Delsarte–Yudin bounds for 80 axes on ℝP⁵ with the logarithmic repulsion −ln r

N = 80 undirected axes in ℝ⁶ act as classical particles. Two at an angle θ have the distance r = sin θ. The energy E sums −ln r over all 3160 pairs, and E₀ is its minimum.

Bounds are rounded outwards (lower ones down, upper ones up). Gaps come from the printed bounds, and shares of the gap are rounded so that they add up.

With t = cos²θ, a pair has f(t) = −½ ln(1 − t). The zonal polynomials of ℝP⁵ are P₁ = (6t − 1)/5, P₂ = (80t² − 48t + 3)/35, P₃ = (112t³ − 120t² + 30t − 1)/21, P₄ = (2304t⁴ − 3584t³ + 1680t² − 240t + 5)/165, … By the addition theorem, each structure factor S_k = 1 + (1/40) Σ_pairs P_k(t) is a sum of squares. For h = Σ c_k P_k,
E = 3200 c₀ − 40 h(1) + Σ_pairs (f − h) + 40 Σ_(k≥1) c_k S_k,
so E₀ ≥ 3200 c₀ − 40 h(1) if h ≤ f and c₁, c₂, … ≥ 0.

Where should h touch f? The uniform moments are ⟨t^j⟩ = 1/6, 1/16, 1/32, 7/384, … If S₁ to S_m vanished, a particle's 79 partners would have Σ t^j = 80⟨t^j⟩ − 1 = 37/3, 4, 3/2, 11/24, … up to j = m. Rule m, the Gauss or Radau quadrature for these sums, puts w partners at each root t of a polynomial. As f's derivatives are nonnegative, its Hermite interpolant there is an h ≤ f. Each has c_k ≥ 0, and proves E₀ ≥ 40 Σ w f. The last column is the rule's own 1 + Σ w P_(m+1)(t), which no real configuration can make negative. All entries are calculated from the unrounded t and w.
m | polynomial | t (w) | f(t) | lower bound | S_(m+1)
1 | 237t − 37 | 0.156 (79) | 0.08487 | 268.1 | −4.7
2 | t(37t − 12) | 0 (40.97), 12/37 (38.03) | 0, 0.1960 | 298.16 | −1.1
3 | 590t² − 249t + 9 | 0.040 (52.17), 0.382 (26.83) | 0.02037, 0.2407 | 300.816 | 1.6
At m = 4, the rule has a root outside (0, 1). Rule 3 has S₅ = 1.9, S₆ = −0.45, S₇ = 1.8, S₈ = 0.88, S₉ = 1.0.

For an explicit h of degree 3, round the nodes to 0.05, 0.05, 0.4, 0.4 (doubled where h is tangent). Calculated unrounded and shown to 6 decimals, f's divided differences are
order 0: 0.025647, 0.025647, 0.255413, 0.255413
order 1: 0.526316, 0.656475, 0.833333
order 2: 0.371883, 0.50531
order 3: 0.381221
h = 0.025647 + 0.526316(t − 0.05) + 0.371883(t − 0.05)² + 0.381221(t − 0.05)²(t − 0.4)
= −0.000121 + 0.505329t + 0.181272t² + 0.381221t³
= 0.107344 + 0.630876 P₁ + 0.258004 P₂ + 0.071479 P₃.
Here f − h = (t − 0.05)²(t − 0.4)² f⁽⁴⁾(ξ)/24 ≥ 0, h(1) = 1.0677 and E₀ ≥ 300.79.

Rule 3 violates S₆ ≥ 0. Linear programs go further, with h ≤ f proved in interval arithmetic.
degree | k > 3 held at S_k ≈ 0 | nearest shells t (w) with w ≥ 0.01, uncertified | lower bound | next S_k ≤ −0.002 (k ≤ 16) | seconds
6 | 6 | 0 (14.99), 0.062 (38.29), 0.387 (25.72) | 300.880 | – | 0.09

The best of 439 numerical descents has, numerically, 80 inequivalent sites, with t from 4×10⁻⁷ to 0.502. Its verified energy gives 300.880 ≤ E₀ ≤ 301.180. Random positions average 347.01, so the correlation energy (the amount that the upper bound saves) is 45.83. Relative to the correlation energy, the gap is 72% at degree 1, 6.6% at 2, 0.79% at 3 and 0.65% at 6.

Of the remaining gap of 0.300, Σ (f − h) supplies 55.6% (all shares are uncertified, and from unrounded values). Here the trial's pairs are assigned to the relaxed optimum's nearest shell in t:
r | partners, relaxed | partners, trial | share of gap
0.783 | 25.7 | 25.63 | 44.3%
0.968 | 38.3 | 25.08 | 10.3%
1.000 | 15.0 | 28.3 | 1.0%
The S_k supply 44.4%. Forbidding P_k at degree 6 adds the last column to the relative gap. A 0 means zero within the solvers' tolerance.
k | c_k | relaxed S_k | trial S_k | share of gap | loss
1 | 0.630 | 0 | 3.6×10⁻⁶ | under 0.1% | 561%
2 | 0.256 | 0 | 0.00025 | 0.9% | 66%
3 | 0.0697 | 0 | 0.0087 | 8.1% | 5.0%
4 | 0 | 1.7 | 1.9 | 0% | 0
5 | 0 | 1.7 | 1.0 | 0% | 0
6 | 0.00388 | 0 | 0.68 | 35.4% | 0.14%

No slack term can exceed the gap, so a ground state has every r ≥ 0.3 (by interval bounds on the last f − h; the trial's least is 0.706) and S₁ ≤ 0.300/(40c₁) ≤ 0.012.